Barta's bound for the XXZ model on a sawtooth ring of 4 triangles

For 8 spins 1/2, H = Σ (−SᵢˣSⱼˣ − SᵢʸSⱼʸ + 2 SᵢᶻSⱼᶻ) over 12 bonds: 1–2, 1–3, 1–7, 1–8, 2–3, 3–4, 3–5, 4–5, 5–6, 5–7, 6–7, 7–8. Bound the lowest energy E with total Sᶻ = 0, and the step from E to the lowest energy with Sᶻ = 1.

Bounds are rounded outwards (lower ones down, upper ones up) unless marked “about”, and the stars' minima are rounded down. Errors and the step's range come from the printed bounds.

Every exchange element is −1/2, though the graph has odd loops, so E ≥ min Hψ/ψ for any ψ > 0 on the 70 configurations with 4 spins down. If a counts antiparallel bonds, ψ = 1 has Hψ/ψ = 6 − 1.5a. As a is at most 8 and averages 12×2×4×4/(8×7) = 48/7, −6 ≤ E ≤ −4.285.

Take ψ = tᵃ with t = 1. Exchanging an antiparallel bond's spins adds −½t^(the change in a) to the diagonal energy. The worst configuration at each a:
a | configurations | down spins of the worst | Hψ/ψ
8 | 38 | {1,2,4,5} | −2 − ½(4 + 2t⁻² + 2t⁻⁴) ≥ −6.000
6 | 24 | {1,2,3,5} | −½(3t² + 2 + t⁻²) ≥ −3.000
4 | 8 | {1,2,3,4} | 2 − ½(2t⁴ + 2t²) ≥ 0.000
So E ≥ −6.000. No other t does better.

For comparison, a star of d bonds with Sᶻ = m has its lowest level at −Δ/4 − ½√((d+1)²/4 + (Δ² − 1)m²) if |m| ≤ (d − 1)/2, where Δ = 2 is the zz coupling. Its polarized states, at Δd/4, lie higher. H is half the sum of the stars of 2 and 4 bonds around every site, with the minima −0.5 − ½√(1.5² + 3×0.5²) and −0.5 − ½√(2.5² + 3×1.5²), so E ≥ ½(−4×1.367 − 4×2.303) = −7.34.

The eigenvector certifies −5.25789 ≤ E ≤ −5.25788. Barta's and Rayleigh's bounds, each optimized, with parameters counted after symmetry and errors relative to that upper end:
  tᵃ (1 parameter): −6.000 (14%) and −5.210 (0.91%)
  a factor per bond (2 parameters): −5.373 (2.2%) and −5.2510 (0.13%)
  + pairs at distance 2 (4 parameters): −5.324 (1.3%) and −5.2558 (0.040%)
  + all pairs (4 parameters): −5.324 (1.3%) and −5.2558 (0.040%)
Rayleigh's best t is about 1.544, and at its unrounded value Barta's bound is about −6.06.

With 3 spins down, such functions give [−4.955, −4.8809]. So by them alone the step lies between −4.955 + 5.2558 = 0.3008 and −4.8809 + 5.324 = 0.4431. That sector's eigenvector certifies [−4.88338, −4.88337], and the two eigenvectors narrow the difference to [0.3745, 0.37452].